N-representability conditions along a potential curve: starting from one C=C bond and one lone pair of cis-dichloroethylene with its C2–C3 bond stretched to 1.55 Å

We compare three geometries.
A. cis-dichloroethylene (C₂H₂Cl₂, SMILES Cl/C=C\Cl, with its heavy atoms numbered from the left), with its C2–C3 bond stretched from 1.32 to 1.55 Å.
B. cis-dichloroethylene, with its C2–C3 bond stretched from 1.32 to 1.80 Å.
C. cis-dichloroethylene, with its C2–C3 bond stretched from 1.32 to 2.15 Å.

We keep 6 electrons in 5 localized RHF/6-31G orbitals, and freeze the other 42. Filled in the mean field: 1 = p(Cl1), 2 = σ(C2–C3), 3 = π(C2–C3). Empty: 4 = π*(C2–C3), 5 = σ*(C2–C3).

H = Σ h_pq E_pq + ½ Σ (pq|rs)(E_pq E_rs − δ_qr E_ps), where E_pq = a_p†a_q + b_p†b_q, and a and b annihilate up and down electrons. Our bounds are for this finite model, defined by these rounded integrals, with h_pq = h_qp, (pq|rs) = (qp|rs) = (rs|pq) and all others zero. All energies are in millihartree. H leaves out the nuclear repulsion and the frozen electrons' energy, which change with the geometry, so only the gaps can be compared between geometries. Each integral is given at A/B/C.
h11 = −1916/−1890/−1857, h22 = −2867/−2567/−2264, h33 = −2184/−2035/−1883, h44 = −1987/−1903/−1801, h55 = −1968/−1986/−1935, h13 = −75/−81/−86, h14 = −73/−64/−50, h25 = −60/−70/−82, h34 = −91/−98/−109
(11|11) = 516/513/509, (11|22) = 234/227/218, (11|33) = 226/221/214, (11|44) = 240/236/231, (11|55) = 237/233/227, (22|22) = 681/602/522, (22|33) = 479/439/398, (22|44) = 473/436/396, (22|55) = 630/573/507, (33|33) = 433/408/384, (33|44) = 436/413/389, (33|55) = 471/439/404, (44|44) = 458/433/406, (44|55) = 485/453/415, (55|55) = 629/584/524
(12|12) = 1/1/1, (13|13) = 6/7/9, (14|14) = 18/21/24, (15|15) = 1/2/2, (23|23) = 56/47/38, (24|24) = 25/23/21, (25|25) = 153/157/160, (34|34) = 143/148/157, (35|35) = 26/24/22, (45|45) = 37/32/28
(11|13) = 10/11/13, (11|14) = −54/−59/−65, (11|25) = 30/35/41, (11|34) = 45/49/54, (22|13) = −1/0/0, (22|14) = 41/40/38, (33|13) = 0/1/1, (33|14) = 37/38/38, (44|13) = 0/1/1, (44|14) = 37/38/37, (55|13) = −1/0/0, (55|14) = 42/41/39
(12|23) = −2/−1/−1, (12|24) = 4/4/4, (12|35) = 4/4/4, (12|45) = −1/−1/−1, (13|14) = −1/−1/−1, (13|25) = 19/22/26, (13|34) = 26/29/34, (14|25) = −6/−7/−9, (14|34) = −8/−9/−11, (15|23) = 6/5/5, (15|24) = −1/−1/−1, (15|35) = −1/−1/−1, (15|45) = 5/5/5, (23|45) = 42/36/30, (24|35) = 25/23/21, (25|34) = 113/118/124

We want one set of conditions that bounds the energy E of the lowest singlet well at all three geometries. Which are needed where? The variational 2-RDM (two-electron reduced density matrix) lower bound, or bootstrap, is a semidefinite program. Its unknowns are the one- and two-body moments (expectation values), and it minimizes ⟨H⟩ under conditions that the true state meets. The moments that it finds, the minimizer, need not be those of any state. They can be taken real, and averaged over spin rotations and the changes of orbitals' signs that leave H unchanged. We start with the sum rules ⟨N⟩ = 6, ⟨E_pq N⟩ = 6⟨E_pq⟩ and ⟨S²⟩ = 0, and with ⟨O†O⟩ ≥ 0 for every O that removes two electrons (the P condition), adds two (Q) or moves one (G). At each step we try further conditions, going on to larger ones, up to a limit, if none gains much. We shortlist them by their results, and from that list keep the cheapest that lowers the largest gap at least half as much as the best.

For orbital 1, say, α1 = a1†a1, β1 = b1†b1, α1′ = 1 − α1, n1 = E11, m1 = 2 − n1, S1 is its spin, and z1, s1 and d1 project on zero, single and double occupation. Numbers are computed in floating point unless they are called proved. Proved bounds are rounded outwards. Unproved energies and gains can be off by 1 in their last digit, as we round them so that they add up. Working uses the printed numbers, an expectation value given without working uses the unrounded moments, and a 0 may be a small number rounded.

The upper bounds come from trial states. Their main configurations are given as the number of electrons in each orbital, with their weights rounded down.
At A, the lowest singlet eigenvector is at −8745.297, with 22200 92.2%, 22020 5.4%, 21111 1.3%, 20202 0.53%, 12120 0.17%, 20022 0.08%.
At B, the lowest singlet eigenvector is at −8119.503, with 22200 87.1%, 22020 8.7%, 21111 2.1%, 20202 1.0%, 12120 0.34%, 20022 0.29%.
At C, the lowest singlet eigenvector is at −7504.217, with 22200 77.3%, 22020 14.1%, 21111 3.8%, 20202 2.4%, 20022 1.0%, 12120 0.66%.

Step 1. P, Q and G leave gaps of 2.140, 3.809 and 5.492.

We look at A. We show a few of the moments, rounded, in units of 10⁻⁴. We mostly pick ones that differ a lot from the trial state's, or that a test below depends on.
moment | meaning | trial state | minimizer
d4 | π*(C2–C3) doubly occupied | 578 | 640
m3 | holes in π(C2–C3) | 1269 | 1348
n4 | electrons in π*(C2–C3) | 1290 | 1372
m3n4 | holes in π(C2–C3) times electrons in π*(C2–C3) | 2392 | 2602
S2·S4 | spin correlation of σ(C2–C3) and π*(C2–C3) | 33 | 45
E43² | a pair from π(C2–C3) to π*(C2–C3) | −4536 | −4724
E52² | a pair from σ(C2–C3) to σ*(C2–C3) | −1554 | −1723
Against the trial state, the minimizer changes the terms of H that move no electrons by +3.57. Among the others, it saves most on moving a pair from π(C2–C3) to π*(C2–C3) (−2.68), then a pair from σ(C2–C3) to σ*(C2–C3) (−2.58), then two electrons from σ(C2–C3) and π(C2–C3) to π*(C2–C3) and σ*(C2–C3) (−1.27).

To find the numbered tests, we scan thousands of simple inequalities at the minimizer, and pick a few that it breaks, favouring short ones with a large estimated gain.

(1) W = S4·S5 − 3 S2·S4 vanishes unless π*(C2–C3) has an unpaired electron. If only orbital 5 has one too, W ≥ −¾, and if only 2 has, W ≥ −¾. If both have, W is −½ in the quartet and ½ ± ½√13 in the doublets. So, rounding down, W ≥ −(11/8) s4.
⟨(11/8) s4 + S4·S5 − 3 S2·S4⟩ = (11/8)(91) + (−71) − 3(45) ≈ −81, which is impossible. The trial state gives 15.1. Mixing in 81/96.1 ≈ 84% of the trial state would repair it, so alone it can close at most that much of the gap.

We look at B.
moment | meaning | trial state | minimizer
m3 | holes in π(C2–C3) | 2079 | 2182
z2 | σ(C2–C3) empty | 142 | 168
m3n4 | holes in π(C2–C3) times electrons in π*(C2–C3) | 3918 | 4190
S2·S4 | spin correlation of σ(C2–C3) and π*(C2–C3) | 48 | 70
E52E43 | electrons from σ(C2–C3) to σ*(C2–C3) and from π(C2–C3) to π*(C2–C3) | −2228 | −2441
Against the trial state, the minimizer changes the terms of H that move no electrons by +5.18. Among the others, it saves most on moving two electrons from σ(C2–C3) and π(C2–C3) to π*(C2–C3) and σ*(C2–C3) (−4.25), then a pair from σ(C2–C3) to σ*(C2–C3) (−3.91), then a pair from π(C2–C3) to π*(C2–C3) (−3.52).

(2) The spin of π*(C2–C3) can couple to σ(C2–C3) only while that holds one electron, and S2·S4 is −¾ in a singlet and ¼ in a triplet. So S2·S4 ≤ ¼ s2.
⟨¼ s2 − S2·S4⟩ = ¼(212) − 70 = −17, which is impossible. The trial state gives 6.6.

We look at C.
moment | meaning | trial state | minimizer
m3 | holes in π(C2–C3) | 3533 | 3307
n4 | electrons in π*(C2–C3) | 3612 | 3366
S2·S4 | spin correlation of σ(C2–C3) and π*(C2–C3) | 32 | 114
S2·S5 | spin correlation of σ(C2–C3) and σ*(C2–C3) | −37 | −149
E42E53 | electrons from σ(C2–C3) to π*(C2–C3) and from π(C2–C3) to σ*(C2–C3) | −1564 | −302
Against the trial state, the minimizer changes the terms of H that move no electrons by +3.15. Among the others, it saves most on moving two electrons from σ(C2–C3) and π(C2–C3) to π*(C2–C3) and σ*(C2–C3) (−17.87).

Erdahl's T2 condition is ⟨O†O + OO†⟩ ≥ 0 for any sum O of products of a creator followed by two annihilators. The three-body terms cancel.
(3) This tests the amplitude for moving two electrons from π(C2–C3) and π*(C2–C3) to σ(C2–C3) and σ*(C2–C3) with the T2 operators u = b2†a3a4 and v = b4†a4a5, writing (u,v) for ⟨u†v + vu†⟩.
(u,u) = ⟨β2′α3α4 + β2α3′α4′⟩ = ⟨½ m3 − ¼ m2m3 + ¼ m2n4 − ¼ m3n4 + ⅓ S2·S3 + ⅓ S2·S4 + ⅓ S3·S4⟩ = ½(3307) − ¼(694) + ¼(685) − ¼(6352) + ⅓(−204) + ⅓(114) + ⅓(−78) = 7.25
(v,v) = ⟨α4β4′α5 + α4′β4α5′⟩ = ⟨½ n4 − d4 + ⅔ S4·S5⟩ = ½(3366) − 1563 + ⅔(−205) ≈ −16.7, which is already impossible
(u,v) = ⟨a5†b2†b4a3⟩ = ⟨⅙ E23E54 + ⅓ E53E24⟩ = ⅙(−269) + ⅓(−83) = −72.5
For O = u + v, (O,O) = 7.25 + (−16.7) + 2(−72.5) ≈ −154, which is impossible. The trial state gives 14.6.

(4) An odd number of electrons in p(Cl1) and σ*(C2–C3) leaves a net spin. With Y = m1 + n5 − 1 and T = S1 + 2 S4 + S5, Y + 2Tz is odd, so its square is at least 1, and averaging over rotations gives 3Y² + 4T² ≥ 3.
⟨Y²⟩ = ⟨1 − m1 − n5 + 2 z1 + 2 d5 + 2 m1n5⟩ = 10000 − 89 − 1168 + 2(5) + 2(419) + 2(18) = 9627
⟨T²⟩ = ⟨¾ s1 + 3 s4 + ¾ s5 + 4 S1·S4 + 2 S1·S5 + 4 S4·S5⟩ = ¾(79) + 3(239) + ¾(331) + 4(−10) + 2(2) + 4(−205) = 168.5
⟨3Y² + 4T² − 3⟩ = 3(9627) + 4(168.5) − 30000 = −445, which is impossible. The trial state gives 210. So alone it can close at most 445/655 ≈ 68% of the gap.

T1 is like T2, but for products of three annihilators. T2′ extends T2 by letting each of its two squares add its own single annihilators, on any of the same orbitals, to O. Braces limit O to some orbitals. Three sets in braces give the orbitals for each of O's three factors. Doublet or quartet limits O to that spin. We can ask that a few orbitals have a positive reduced density matrix, with only the electron numbers and spins that the other orbitals can complete. Its higher moments are new unknowns, shared with any other condition on those orbitals.
A condition's cost is its number of Lagrange multipliers: one for an equation or inequality, and r(r + 1)/2 for each spin block with r rows, which makes 1000 for P, Q and G. Its gain is the rise in the bound when we add it and solve again.
To search for good orbitals for a type of condition, we estimate the gains of many choices at one geometry, solve with up to three of the most promising, and list the best at that geometry. Other candidates may just take the orbitals of a numbered test. In all we solve with 20 conditions, and list 12.
condition | cost | gain at A | gain at B | gain at C | largest gap
(1) alone | 1 | 0.113 | 0.215 | 0.522 | 4.970
(3) alone | 1 | 0.160 | 0.572 | 1.350 | 4.142
(4) alone | 1 | 0.000 | 0.029 | 0.189 | 5.303
(3) with any coefficients | 3 | 0.178 | 0.578 | 1.440 | 4.052
density matrix of {2,4} | 15 | 0.132 | 0.178 | 0.365 | 5.127
T1 on {3,4,5} | 37 | 0.213 | 0.452 | 0.629 | 4.863
quartet T2 on {2,4,5} | 45 | 0.596 | 0.950 | 1.447 | 4.045
(4) for every choice of orbitals | 60 | 0.000 | 0.029 | 0.189 | 5.303
density matrix of {2,4,5} | 91 | 0.685 | 1.050 | 1.534 | 3.958
T2′ on {2,4}†{4}{3,5} | 146 | 0.648 | 1.272 | 1.660 | 3.832
T2 on {3,4}†{2,3}{4,5} | 172 | 0.514 | 1.035 | 1.980 | 3.512
T2 on {1,2,3,4}†{4}{3,5} | 172 | 0.648 | 1.309 | 1.840 | 3.652
We keep (3) alone, and the gaps become 1.980, 3.237 and 4.142.

Step 2. The largest gap is at C.
moment | meaning | trial state | minimizer
n4 | electrons in π*(C2–C3) | 3612 | 3457
z2 | σ(C2–C3) empty | 363 | 408
S2·S5 | spin correlation of σ(C2–C3) and σ*(C2–C3) | −37 | −114
S4·S5 | spin correlation of π*(C2–C3) and σ*(C2–C3) | −285 | −193
E42E53 | electrons from σ(C2–C3) to π*(C2–C3) and from π(C2–C3) to σ*(C2–C3) | −1564 | −543

(5) This tests the amplitude for moving two electrons from σ(C2–C3) and π*(C2–C3) to π(C2–C3) and σ*(C2–C3) with the T2 operators u = b2†a2a5, v = b2†a3a4 and w = b3†a2a4.
(u,u) = ⟨α2β2′α5 + α2′β2α5′⟩ = ⟨½ m2 − z2 + ⅔ S2·S5⟩ = 72
(v,v) = ⟨β2′α3α4 + β2α3′α4′⟩ = ⟨½ m3 − ¼ m2m3 + ¼ m2n4 − ¼ m3n4 + ⅓ S2·S3 + ⅓ S2·S4 + ⅓ S3·S4⟩ = 10
(w,w) = ⟨α2β3′α4 + α2′β3α4′⟩ = ⟨½ m2 − ¼ m2m3 − ¼ m2n4 + ¼ m3n4 + ⅓ S2·S3 + ⅓ S2·S4 + ⅓ S3·S4⟩ = 1794
(u,v) = ⟨a2†a5†a4a3⟩ = ⟨⅙ E23E54 − ⅙ E53E24⟩ = −37
(u,w) = ⟨−a5†b3†b2a4⟩ = ⟨−⅓ E32E54 − ⅙ E52E34⟩ = 388
(v,w) = ⟨−a3†b3†b2a2⟩ = ⟨−½ E32²⟩ = −57
For O = 6u + 4v − w, (O,O) = 36(72) + 16(10) + 1794 + 48(−37) − 12(388) − 8(−57) = −1430, which is impossible. The trial state gives 927.

(6) An odd number of electrons in σ*(C2–C3) leaves a net spin. With Y = n5 − 1 and T = 2 S4 + S5, Y + 2Tz is odd, so 3Y² + 4T² ≥ 3.
⟨Y²⟩ = ⟨1 − n5 + 2 d5⟩ = 10000 − 1138 + 2(414) = 9690
⟨T²⟩ = ⟨3 s4 + ¾ s5 + 4 S4·S5⟩ = 3(230) + ¾(311) + 4(−193) ≈ 151
⟨3Y² + 4T² − 3⟩ = 3(9690) + 4(151) − 30000 = −326, which is impossible. The trial state gives 219. So alone it can close at most 326/545 ≈ 60% of the gap.

We solve with 18 conditions, and list 10.
condition | cost | gain at A | gain at B | gain at C | largest gap
(6) alone | 1 | 0.000 | 0.000 | 0.069 | 4.073
(5) with any coefficients | 6 | 0.286 | 0.544 | 0.671 | 3.471
(6) for every choice of orbitals | 20 | 0.000 | 0.000 | 0.069 | 4.073
T1 on {3,4,5} | 37 | 0.260 | 0.469 | 0.176 | 3.966
T2 on {2,4} | 39 | 0.036 | 0.104 | 0.000 | 4.142
T2 on {4,5} | 39 | 0.000 | 0.000 | 0.069 | 4.073
density matrix of {2,4,5} | 91 | 0.638 | 0.902 | 0.589 | 3.553
density matrix of {2,3,4} | 91 | 0.549 | 0.908 | 0.678 | 3.464
(5) for every choice of orbitals | 120 | 0.245 | 0.539 | 0.590 | 3.552
T2 on {2,3}†{2,3}{4,5} | 172 | 0.761 | 1.238 | 1.170 | 2.972
We keep (5) with any coefficients, and the gaps become 1.694, 2.693 and 3.471.

Step 3. The largest gap is at C.
moment | meaning | trial state | minimizer
n4 | electrons in π*(C2–C3) | 3612 | 3503
S2·S4 | spin correlation of σ(C2–C3) and π*(C2–C3) | 32 | 77
S2·S5 | spin correlation of σ(C2–C3) and σ*(C2–C3) | −37 | −99
E42E53 | electrons from σ(C2–C3) to π*(C2–C3) and from π(C2–C3) to σ*(C2–C3) | −1564 | −769
E52E34 | electrons from σ(C2–C3) to σ*(C2–C3) and from π*(C2–C3) to π(C2–C3) | 1233 | 1630

(7) This tests the amplitude for moving two electrons from σ(C2–C3) and π*(C2–C3) to π(C2–C3) and σ*(C2–C3) with the T2 operators u = b4†b3a4, v = b5†b2a4 and w = a2†a4a5.
(u,u) = ⟨β3α4β4′ + β3′α4′β4⟩ = ⟨½ n4 − d4 − ⅔ S3·S4⟩ = 163
(v,v) = ⟨β2α4β5′ + β2′α4′β5⟩ = ⟨½ n4 − ¼ m2n4 + ¼ m2n5 − ¼ n4n5 − ⅓ S2·S4 − ⅓ S2·S5 + ⅓ S4·S5⟩ = 1800
(w,w) = ⟨α2′α4α5 + α2α4′α5′⟩ = ⟨1 − ½ m2 − ½ n4 − ½ n5 + ¼ m2n4 + ¼ m2n5 + ¼ n4n5 − ⅓ S2·S4 − ⅓ S2·S5 + ⅓ S4·S5⟩ = 7882
(u,v) = ⟨−b3†b5†b4b2⟩ = ⟨−⅙ E32E54 + ⅙ E52E34⟩ = 616
(u,w) = ⟨−a5†b4†b3a2⟩ = ⟨−⅙ E42E53 − ⅓ E52E43⟩ = 1077
(v,w) = ⟨−a5†b5†b2a2⟩ = ⟨−½ E52²⟩ = 1888
For O = 12u − 3v − w, (O,O) = 144(163) + 9(1800) + 7882 − 72(616) − 24(1077) + 6(1888) = −11318, which is impossible. The trial state gives 2410. So alone it can close at most 11318/13728 ≈ 82% of the gap.

(8) W = 2 S4·S5 − S2·S4 vanishes unless π*(C2–C3) has an unpaired electron. If only orbital 5 has one too, W ≥ −3/2, and if only 2 has, W ≥ −¼. If both have, W is ¼ in the quartet and −¼ ± ½√7 in the doublets. So, rounding down, W ≥ −(13/8) s4.
⟨(13/8) s4 + 2 S4·S5 − S2·S4⟩ = (13/8)(272) + 2(−231) − 77 = −97, which is impossible. The trial state gives 46.

We solve with 26 conditions, and list 11. From a long list like this one we also drop some at random, but never the best of all at that geometry.
condition | cost | gain at A | gain at B | gain at C | largest gap
(7) alone | 1 | 0.000 | 0.130 | 0.478 | 2.993
(7) with any coefficients | 6 | 0.000 | 0.171 | 0.483 | 2.988
T2 on {4,5} | 39 | 0.000 | 0.000 | 0.072 | 3.399
(8) for every choice of orbitals | 60 | 0.000 | 0.077 | 0.149 | 3.322
density matrix of {2,4,5} | 91 | 0.410 | 0.531 | 0.309 | 3.162
density matrix of {2,3,4} | 91 | 0.329 | 0.512 | 0.365 | 3.106
T2′ on {4,5}†{2}{4,5} | 115 | 0.320 | 0.419 | 0.112 | 3.359
T2 on {3,4}†{2,5}{3,4} | 172 | 0.378 | 0.694 | 0.710 | 2.761
T1 on {2,3,4,5} | 220 | 0.880 | 1.315 | 1.408 | 2.063
T2 on {1,3,4}†{2,5}{3,4} | 378 | 0.580 | 0.970 | 0.991 | 2.480
quartet T2 on {1,2,3,4,5}†{2,4,5}{3,4,5} | 465 | 1.091 | 1.554 | 1.712 | 1.759
We keep T1 on {2,3,4,5}, and the gaps become 0.814, 1.378 and 2.063.

Step 4. The largest gap is at C. The unit is now 10⁻⁵.
moment | meaning | trial state | minimizer
n4 | electrons in π*(C2–C3) | 36116 | 34945
S2·S4 | spin correlation of σ(C2–C3) and π*(C2–C3) | 315 | 624
S2·S5 | spin correlation of σ(C2–C3) and σ*(C2–C3) | −368 | −830
E52² | a pair from σ(C2–C3) to σ*(C2–C3) | −35896 | −36485
E52E43 | electrons from σ(C2–C3) to σ*(C2–C3) and from π(C2–C3) to π*(C2–C3) | −22609 | −26872

(9) W = S4·S5 − S2·S4 vanishes unless π*(C2–C3) has an unpaired electron. If only orbital 5 has one too, W ≥ −¾, and if only 2 has, W ≥ −¼. If both have, W is 0 in the quartet and ±½√3 in the doublets. So, rounding down, W ≥ −⅞ s4.
⟨⅞ s4 + S4·S5 − S2·S4⟩ = ⅞(3976) + (−2934) − 624 = −79, which is impossible. The trial state gives 319.

We solve with 15 conditions, and list 7.
condition | cost | gain at A | gain at B | gain at C | largest gap
density matrix of {2,4,5} | 91 | 0.092 | 0.084 | 0.132 | 1.931
T2′ on {3,4}†{4}{2,5} | 146 | 0.001 | 0.010 | 0.043 | 2.020
T2 on {1,3,4}†{5}{1,3,4} | 216 | 0.094 | 0.109 | 0.183 | 1.880
T1 on {1,2,3,4} | 220 | 0.065 | 0.105 | 0.205 | 1.858
T2 on {1,3,4}†{2,5}{3,4} | 378 | 0.116 | 0.111 | 0.171 | 1.892
T2 on {1,4}†{2,5}{1,3,4} | 378 | 0.028 | 0.024 | 0.155 | 1.908
density matrix of {2,3,4,5} | 475 | 0.640 | 1.084 | 1.624 | 0.439
We keep the density matrix of {2,3,4,5}, and the gaps become 0.174, 0.294 and 0.439.

The non-parallelity error, the largest gap less the smallest, has gone from 3.352 to 0.265. For comparison, P, Q and G would leave 0.584, 1.044 and 1.530 with all of T1 at a cost of 875, or 0.054, 0.231 and 0.556 with all of T2′ at a cost of 10455.

For the conditions that we kept, the Lagrange multipliers write H as a constant plus terms with nonnegative expectation values (a sum-of-squares certificate, too long to print). Rounding them and the trial states, checking in exact arithmetic and rounding the result outwards proves −8745.471 ≤ E(A) ≤ −8745.296, −8119.797 ≤ E(B) ≤ −8119.502 and −7504.656 ≤ E(C) ≤ −7504.217.
Evaluating the certificate in the trial state shows where the remaining gap at C is, rounded so as to add up: 0.028 in P, 0.067 in Q, 0.254 in G and 0.090 in the density matrix of {2,3,4,5}. The other conditions have under 0.001 each.